Four pairs in 12 levels of a triaxial oscillator, with a separable coupling

A grain has 12 twofold levels at ε₁, …, ε₁₂ = 0, 1, 2, 3.5, 4.5, 5.5, 6.5, 8, 9, 10, 10, 11. With b_i† creating a pair in level i and n_i = b_i†b_i = 0 or 1, H = Σ 2ε_i n_i − Σ G_ij b_i†b_j, where G_ij = 2·ij/144. Bound the lowest energy E of 8 electrons that are all paired (495 states).

Bounds are rounded outwards (lower ones down, upper ones up). Gaps come from the printed numbers.

The best single filling of four levels gives E ≤ 13 − 5/12 ≤ 12.584. Second-order perturbation theory lowers that by 0.278²/1.875 + 0.667²/13.2 + 0.611²/11.5 + 0.333²/3.72 + … (32 terms) ≈ 0.372, to 12.212, which the bounds below show to be over E. ⟨H⟩ is linear in the positive matrix P_ij = ⟨b_i†b_j⟩ of trace 4, and a single pair's energies are ≥ −0.04, 1.83, 3.61, 6.04, …, so E ≥ 4·(−0.04) = −0.16. Yang's cap of 4·9/12 = 3 on P's eigenvalues gives E ≥ 3·(−0.04) + 1·1.83 ≥ 1.71.

Projected BCS gives E ≤ 11.167 and diagonalization gives E ≤ 11.145, a gain of 1.439 on the single filling, and gaps are shares of that. Minimizing ⟨H⟩ under more and more conditions that every state obeys (⪰ 0 marks a Gram matrix) gives lower bounds:
(1) P ⪰ 0, ⟨n_i⟩ ≤ 1 and Σ⟨n_i⟩ = 4 (78 moments, 30 ms): E ≥ 8.071, gap 214%. This optimum has |P(1,2)| = 1.00, above √((1 − ⟨n₁⟩)(1 − ⟨n₂⟩)) = √((1 − 1.00)(1 − 1.00)), which (2) forbids.
(2) Holes, ⟨b_i b_j†⟩ ⪰ 0 (78 moments, 30 ms): E ≥ 10.917, gap 16%.
(3) Positive density matrices for all 66 sets of two levels (144 moments, 0.2 s): E ≥ 10.917, no gain to these digits.
(4) ⟨n_i n_j⟩ ⪰ 0 and Σ_j ⟨n_i n_j⟩ = 4⟨n_i⟩ (144 moments, 0.2 s): E ≥ 11.095, gap 3.5%.
(5) The 24 matrices ⟨m b_i†b_j + (1 − m) b_j b_i†⟩ ⪰ 0, with m = n_k or 1 − n_k and i, j ≠ k (144 moments, 0.3 s): E ≥ 11.095, no gain to these digits.
(6) Both halves of (5) separately, with Σ_(k≠i,j) ⟨n_k b_i†b_j⟩ = 3 P_ij for i ≠ j (804 moments, 0.9 s): E ≥ 11.109, gap 2.5%.
At (5), dropping (2) gives 11.081, (3) gives 10.917 and (4) gives 10.933.

Some of the moments at some of these optima (uncertified), beside the trial states':
optimum | (1) | (2) | (4) | (6) | projected BCS | diagonalization
⟨n₁⟩ | 1.00 | 1.00 | 1.00 | 1.00 | 1.00 | 1.00
⟨n₂⟩ | 1.00 | 0.96 | 0.98 | 0.98 | 0.98 | 0.98
⟨n₃⟩ | 1.00 | 0.79 | 0.92 | 0.92 | 0.92 | 0.93
⟨n₄⟩ | 0.31 | 0.51 | 0.57 | 0.57 | 0.57 | 0.57
⟨n₅⟩ | 0.16 | 0.22 | 0.16 | 0.16 | 0.15 | 0.16
⟨n₆⟩ | 0.11 | 0.13 | 0.09 | 0.09 | 0.09 | 0.09
⟨n₇⟩ | 0.09 | 0.10 | 0.07 | 0.07 | 0.07 | 0.07
⟨n₈⟩ | 0.07 | 0.07 | 0.05 | 0.05 | 0.05 | 0.04
⟨n₁₂⟩ | 0.06 | 0.06 | 0.04 | 0.04 | 0.04 | 0.04
P(4,1) | 0.56 | 0.04 | 0.03 | 0.03 | 0.03 | 0.03
P(4,3) | 0.56 | 0.29 | 0.13 | 0.14 | 0.15 | 0.14
P(4,5) | 0.23 | 0.32 | 0.30 | 0.29 | 0.27 | 0.28
P(4,6) | 0.19 | 0.25 | 0.23 | 0.22 | 0.21 | 0.21
P(4,12) | 0.14 | 0.16 | 0.13 | 0.14 | 0.14 | 0.14
P's top eigenvalue | 4.00 | 1.74 | 1.38 | 1.39 | 1.37 | 1.36

In all, E is 11.109 to 11.145, with the lower bound from step (6), whose own certificate isn't printed. Other sectors are bounded by separate runs of step (6) and of the trial states. A single electron added to level 5 blocks it and brings ε = 4.5, for an energy of 16.126 to 16.144, while 4 pairs have 11.109 to 11.145 and 5 have 18.371 to 18.442. The first minus the mean of the other two, an odd–even difference, is 1.332 to 1.404, so an unpaired electron in this level costs energy.